What does it cost to align the spins of Np⁵⁰⁺?

Np⁵⁰⁺ (technetium-like neptunium) has 43 electrons and a fixed nucleus, with H = Σᵢ(−½∇ᵢ² − 93/rᵢ) + W (continuum, nonrelativistic, atomic units), where W sums 1/rᵢⱼ over 903 pairs. Bound the lowest energy E(S) at total spin S = 1/2, 7/2, 13/2, 19/2, 27/2, 33/2, 41/2 and 43/2, and compare it with the ground state's, E₀.

Bounds, including those on the percentage cost of full polarization, are rounded outwards (lower ones down, upper ones up). Gaps and percentages come from the printed numbers.

The Hartree–Fock determinant [Kr] 4d⁷ ⁴F gives E₀ ≤ −24583. A multiplet of spin S or more has a component with 43/2 + S electrons up and 43/2 − S down, which fill levels separately. Without W, shell n holds n² of each at −4324.5/n²:

S | up, by shell | down, by shell | Σ 1/(2n²) | E(S) ≥
1/2 | 1 + 4 + 9 + 8 | 1 + 4 + 9 + 7 | 111/32 | −30002
7/2 | 1 + 4 + 9 + 11 | 1 + 4 + 9 + 4 | 111/32 | −30002
13/2 | 1 + 4 + 9 + 14 | 1 + 4 + 9 + 1 | 111/32 | −30002
19/2 | 1 + 4 + 9 + 16 + 1 | 1 + 4 + 7 | 767/225 | −29484
27/2 | 1 + 4 + 9 + 16 + 5 | 1 + 4 + 3 | 49/15 | −28254
33/2 | 1 + 4 + 9 + 16 + 8 | 1 + 4 | 79/25 | −27331
41/2 | 1 + 4 + 9 + 16 + 12 | 1 | 137/50 | −23699
43/2 | 1 + 4 + 9 + 16 + 13 | 0 | 113/50 | −19547

This already excludes S ≥ 41/2 for the ground state. Smearing the 43 electrons to Gaussians of width s lowers their repulsion, and their difference from a screening charge (charges q shaped like exp(−r²/a²)) has a positive Coulomb energy. Dropping that square gives Onsager's inequality W ≥ Σᵢu(rᵢ) − D, with u(r) = maxₛ[Σq erf(r/√(a² + s²))/r − 1/(√(2π)s)] and D = ΣΣqq′/√(π(a² + a′²)). That leaves independent electrons, whose lowest levels we add up. In −½∇² − 93/r + u with no condition on the spin, (q, a) = (1.5, 0.015), (5.9, 0.043), (16.2, 0.11), (19.3, 0.27) gives D ≤ 5065.27 and, per electron, the lower bounds 1s² −3900.46, 2s² −760.48, 2p⁶ −741.06, 3s² −260.39, 3p⁶ −250.87, 3d¹⁰ −232.85, 4s² −121.97, 4p⁶ −117.51, 4d⁷ −109.35, so E₀ ≥ −19837.19 − 5065.27 ≥ −24903.

Refitting the screening for each S, and taking a determinant of that spin, brackets each excitation energy:

S | determinant | E(S) ≤ | E(S) ≥ | E(S) − E₀
1/2 | [Kr] 4d⁷ | −24582 | −24903 | 0 to 321
7/2 | [Kr] 4d⁵ 4f² | −24563 | −24882 | 0 to 340
13/2 | [Ar] 3d¹⁰ 4s² 4p³ 4d⁵ 4f⁵ | −24511 | −24827 | 0 to 392
19/2 | [Ar] 3d⁸ 4s 4p³ 4d⁵ 4f⁷ 5s | −24202 | −24505 | 78 to 701
27/2 | [Ne] 3s² 3p⁵ 3d⁵ 4s 4p³ 4d⁵ 4f⁷ 5s 5p³ 5d | −23515 | −23790 | 793 to 1388
33/2 | [Ne] 3s 3p³ 3d⁵ 4s 4p³ 4d⁵ 4f⁷ 5s 5p³ 5d⁴ | −22925 | −23176 | 1407 to 1978
41/2 | 1s² 2s 2p³ 3s 3p³ 3d⁵ 4s 4p³ 4d⁵ 4f⁷ 5s 5p³ 5d⁵ 5f³ | −20038 | −20225 | 4358 to 4865
43/2 | 1s 2s 2p³ 3s 3p³ 3d⁵ 4s 4p³ 4d⁵ 4f⁷ 5s 5p³ 5d⁵ 5f⁴ | −16113 | −16265 | 8318 to 8790

Here are the certificates for four of these rows. For S = 13/2, (q, a) = (1.7, 0.016), (5.5, 0.044), (16.2, 0.11), (19.5, 0.26) and D ≤ 5100.27 (the unrounded sum of self-energies near 72.1, 274, 952, 583 and cross terms near 225, 280, 144, 849, 459, 1263). For S = 19/2, (q, a) = (1.8, 0.016), (6.2, 0.046), (15.6, 0.12), (19.1, 0.27) and D ≤ 4900.96 (the unrounded sum of self-energies near 80.8, 333, 809, 539 and cross terms near 259, 262, 143, 849, 488, 1138). For S = 33/2, (q, a) = (2.2, 0.018), (8.7, 0.056), (15.9, 0.17), (16, 0.39) and D ≤ 4146.88 (the unrounded sum of self-energies near 107, 539, 593, 262 and cross terms near 367, 231, 102, 872, 399, 675). For S = 43/2, (q, a) = (1.8, 0.025), (5.5, 0.07), (15.8, 0.17), (20, 0.41) and D ≤ 3270.23 (the unrounded sum of self-energies near 51.7, 172, 586, 389 and cross terms near 150, 187, 98.9, 533, 298, 803). Lower bounds on the filled levels:

subshell | S = 13/2 | S = 19/2 | S = 33/2 | S = 43/2
1s | 1↑ 1↓ −3901.38 | 1↑ 1↓ −3909.33 | 1↑ 1↓ −3944.32 | 1↑ −4044.02
2s | 1↑ 1↓ −759.91 | 1↑ 1↓ −767.93 | 1↑ 1↓ −797.24 | 1↑ −847.26
2p | 3↑ 3↓ −740.79 | 3↑ 3↓ −749.11 | 3↑ 3↓ −779.44 | 3↑ −837.31
3s | 1↑ 1↓ −259.12 | 1↑ 1↓ −263.40 | 1↑ −282.40 | 1↑ −302.36
3p | 3↑ 3↓ −249.60 | 3↑ 3↓ −254.19 | 3↑ −274.19 | 3↑ −296.40
3d | 5↑ 5↓ −231.53 | 5↑ 3↓ −237.01 | 5↑ −259.39 | 5↑ −284.66
4s | 1↑ 1↓ −121.34 | 1↑ −123.15 | 1↑ −131.80 | 1↑ −139.55
4p | 3↑ −116.87 | 3↑ −118.75 | 3↑ −127.76 | 3↑ −136.20
4d | 5↑ −108.65 | 5↑ −110.72 | 5↑ −120.52 | 5↑ −129.70
4f | 5↑ −98.15 | 7↑ −100.32 | 7↑ −111.56 | 7↑ −120.55
5s | empty | 1↑ −71.20 | 1↑ −74.68 | 1↑ −77.60
5p | empty | empty | 3↑ −72.59 | 3↑ −75.77
5d | empty | empty | 4↑ −68.90 | 5↑ −72.26
5f | empty | empty | empty | 4↑ −67.49

So E(13/2) ≥ −19725.75 − 5100.27 ≥ −24827, E(19/2) ≥ −19603.64 − 4900.96 ≥ −24505, E(33/2) ≥ −19028.33 − 4146.88 ≥ −23176 and E(43/2) ≥ −12994.74 − 3270.23 ≥ −16265. As −24505 > −24583, every ground state of Np⁵⁰⁺ has S ≤ 17/2. S = 13/2 is not excluded: its determinant is 72 above the best one, but its gap is 316. Between neighbouring rows the bounds prove E(13/2) < E(19/2), E(19/2) < E(27/2), E(27/2) < E(33/2), E(33/2) < E(41/2) and E(41/2) < E(43/2).

Each gap, split by evaluating the steps in the determinant, against its exchange energy X (uncertified):

S | gap | smearing loss | dropped square | the rest | X | gap/X
1/2 | 321 | 142 | 177 | 2 | 339 | 0.95
7/2 | 319 | 140 | 177 | 2 | 340 | 0.94
13/2 | 316 | 139 | 175 | 2 | 345 | 0.92
19/2 | 303 | 132 | 168 | 3 | 340 | 0.89
27/2 | 275 | 118 | 154 | 3 | 325 | 0.85
33/2 | 251 | 107 | 142 | 2 | 321 | 0.78
41/2 | 187 | 77 | 108 | 2 | 293 | 0.64
43/2 | 152 | 56 | 94 | 2 | 270 | 0.56

From S = 1/2 to 43/2 the antiparallel pairs, which no Fermi hole keeps apart, go from 462 to 0, and the smearing loss from 42% to 21% of X. Full polarization costs between 33.8% and 35.3% of the total binding energy.